Handy–Bessis bounds for a linear rotor in the potential −4 cos θ − 15 cos²θ + 50 cos³θ, with M = 3

A linear rigid rotor at an angle θ to a field has H = J² + V, with V = −4 cos θ − 15 cos²θ + 50 cos³θ, in units of its rotational constant. Its angular momentum about the field is M = 3, and J is not truncated. Bound the lowest level of this sector, E₀.

Bounds, including derived ones, are rounded outwards (lower ones down, upper ones up). Widths and widening factors come from the printed numbers, and keep two significant digits.

Let z = cos θ, with a prime for d/dz. The lowest state has no node, so μₜ = ∫zᵗ Gψ dz, with G = (1 − z²)^(3/2), are the moments of a positive measure. For a test function Gh, (H − E)Gh = GR with
  R = (z² − 1)h″ + 8zh′ + (50z³ − 15z² − 4z + 12 − E)h.
At E = E₀, ∫GRψ dz = 0. Taking h = zᵗ gives
  50μₜ₊₃ − 15μₜ₊₂ − 4μₜ₊₁ + [(t + 3)(t + 4) − E]μₜ − t(t − 1)μₜ₋₂ = 0
With μ₀ = 1, in terms of E, μ₁ and μ₂,
  μ₃ = −0.24 + 0.02E + 0.08μ₁ + 0.3μ₂
  μ₄ = −0.072 + 0.006E − 0.376μ₁ + 0.02Eμ₁ + 0.17μ₂
  μ₅ = (−4 + 17E − 532μ₁ + 30Eμ₁ − 2625μ₂ + 100Eμ₂)/5000
  μ₆ = (1956 − 201E + 4E² − 92μ₁ + 50Eμ₁ − 3959μ₂ + 120Eμ₂)/10000

Their Hankel matrix must be positive, also when weighted by 1 − z². For instance,
  μ₂μ₄ − μ₃² = (−144 + 24E − E² + 96μ₁ − 8Eμ₁ + 180μ₂ − 15Eμ₂ − 16μ₁² − 1060μ₁μ₂ + 50Eμ₁μ₂ + 200μ₂²)/2500 ≥ 0
Where that fails, some h has R > 0, which the integral above forbids at E₀. At E = 0,
  h = −z⁷ + 2z⁶ + 2z⁵ − 0.7z³ + 0.2z² + 0.16z + 0.107
  h′ = −7z⁶ + 12z⁵ + 10z⁴ − 2.1z² + 0.4z + 0.16
  h″ = −42z⁵ + 60z⁴ + 40z³ − 4.2z + 0.4
  R = −50z¹⁰ + 115z⁹ + 74z⁸ − 148z⁷ + 137z⁶ + 206.5z⁵ − 52.2z⁴ − 67.25z³ + 3.755z² + 6.972z + 0.884
R is positive for −1 < z < 1, with minimum 0.017 at z ≈ −0.642. As h > 0 too, the local energy E + R/h exceeds E, and E₀ > 0 (Barta).
At E = 7,
  h = z⁵ − z⁴ + 0.4z³ − 0.2z² + 0.2z − 0.07
  h′ = 5z⁴ − 4z³ + 1.2z² − 0.4z + 0.2
  h″ = 20z³ − 12z² + 2.4z − 0.4
  R = 50z⁸ − 65z⁷ + 31z⁶ + 53z⁵ − 37.6z⁴ − 11.7z³ + 7.65z² + 0.48z + 0.05
R is positive for −1 < z < 1, with minimum 0.043 at z ≈ −0.0296. Here h changes sign at z ≈ 0.511. Kept only where h < 0, so that hR < 0, the test function is a trial state of energy below E, so E₀ < 7.
At E = 4.4,
  h = z⁷ − 0.2z⁴ + 0.2z³ − 0.05z² + 0.07z − 0.01
  h′ = 7z⁶ − 0.8z³ + 0.6z² − 0.1z + 0.07
  h″ = 42z⁵ − 2.4z² + 1.2z − 0.1
  R = 50z¹⁰ − 15z⁹ − 4z⁸ + 95.6z⁷ + 13z⁶ − 46.7z⁵ − 6.87z⁴ + 6.17z³ + 0.99z² − 0.068z + 0.024
R is positive for −1 < z < 1, with minimum 0.011 at z ≈ −0.340. Here h changes sign at z ≈ 0.151, so E₀ < 4.4.
The table has the best bounds found as more moments are used, each with an exactly checked h. Diagonalization guides the search for E. The interval's width is relative to the first excitation energy in this sector, E₁ − E₀ ≈ 9.61.

moments up to | matrix size | E₀ | width | seconds
z⁴ | 3 | [−45.5, 13.0] | 6.1 | 0.03
z⁶ | 4 | [−18.3, 10.2] | 3.0 | 0.03
z⁸ | 5 | [−5.2, 6.3] | 1.2 | 0.03
z¹⁰ | 6 | [1.2, 4.2] | 0.31 | 0.04
z¹² | 7 | [3.12, 3.59] | 0.049 | 0.04
z¹⁴ | 8 | [3.427, 3.483] | 0.0058 | 0.05
z¹⁶ | 9 | [3.4631, 3.4687] | 5.8×10⁻⁴ | 0.06
z²⁰ | 11 | [3.466929, 3.466964] | 3.6×10⁻⁶ | 0.09
z²⁴ | 13 | [3.46695119, 3.46695133] | 1.5×10⁻⁸ | 0.1

With moments up to z¹²: leaving out the matrix weighted by 1 − z² widens the interval to [−145.5, 3.59], by a factor of 320.

E₀ is concave in the coefficient of z in V, with slope ⟨z⟩. The same method gives E₀ ≥ 4.1035306 at −5 and E₀ ≥ 2.8216902 at −3. The chords to E₀ ≤ 3.46695133 at −4 put ⟨z⟩ in [−0.6453, −0.6365], and diagonalization gives −0.6411.

Perturbation theory about the free rotor multiplies its lowest state by 1 + h₁ + h₂ + …, with
  h₁ = (−9z + 10z² − 20z³)/12
  h₂ = (−48906z + 83246z² − 84513z³ + 158760z⁴ − 102960z⁵ + 99000z⁶)/92664
Its partial sums, of the terms as rounded, compare with the best bounds on E₀ as follows.

order | energy term | sum | (sum − nearer bound)/(E₁ − E₀)
0 and 1 | 31/3 ≈ 10.3333 | 10.3333 | 0.71
2 | ≈ −1.7967 | 8.5366 | 0.53
3 | ≈ −1.5914 | 6.9452 | 0.36
4 | ≈ −1.7887 | 5.1565 | 0.18
5 | ≈ −1.6770 | 3.4795 | 0.0013
6 | ≈ −1.4760 | 2.0035 | −0.15

Let E* be the lowest level for M = 4. With test functions (1 − z²)² h,
  R = (z² − 1)h″ + 10zh′ + (50z³ − 15z² − 4z + 20 − E)h
  50μₜ₊₃ − 15μₜ₊₂ − 4μₜ₊₁ + [(t + 4)(t + 5) − E]μₜ − t(t − 1)μₜ₋₂ = 0
  μ₃ = −0.4 + 0.02E + 0.08μ₁ + 0.3μ₂
  μ₄ = −0.12 + 0.006E − 0.576μ₁ + 0.02Eμ₁ + 0.17μ₂
  μ₅ = (−140 + 17E − 832μ₁ + 30Eμ₁ − 3825μ₂ + 100Eμ₂)/5000
At E = 14,
  h = −z⁷ + 2z⁶ + z⁵ − 0.5z³ + 0.3z² + 0.01z + 0.133
  h′ = −7z⁶ + 12z⁵ + 5z⁴ − 1.5z² + 0.6z + 0.01
  h″ = −42z⁵ + 60z⁴ + 20z³ − 3z + 0.6
  R = −50z¹⁰ + 115z⁹ + 24z⁸ − 141z⁷ + 163z⁶ + 140.5z⁵ − 62z⁴ − 35.7z³ + 6.365z² + 2.628z + 0.198
R is positive for −1 < z < 1, with minimum 0.020 at z ≈ −0.124. Also h > 0, so E* > 14.
At E = 16.7,
  h = z⁷ − z⁶ + 0.5z⁵ − 0.5z⁴ + 0.7z³ − 0.4z² + 0.23z − 0.215
  h′ = 7z⁶ − 6z⁵ + 2.5z⁴ − 2z³ + 2.1z² − 0.8z + 0.23
  h″ = 42z⁵ − 30z⁴ + 10z³ − 6z² + 4.2z − 0.8
  R = 50z¹⁰ − 65z⁹ + 36z⁸ + 86.8z⁷ − 52.8z⁶ − 33.85z⁵ + 17.05z⁴ + 4.91z³ − 1.815z² − 0.281z + 0.0905
R is positive for −1 < z < 1, with minimum 0.0098 at z ≈ 0.254. Here h changes sign at z ≈ 0.825, so E* < 16.7.
Moments up to z²⁴ put E* in [16.32476696, 16.32476700], and E* − E₀ in [12.85781563, 12.85781581].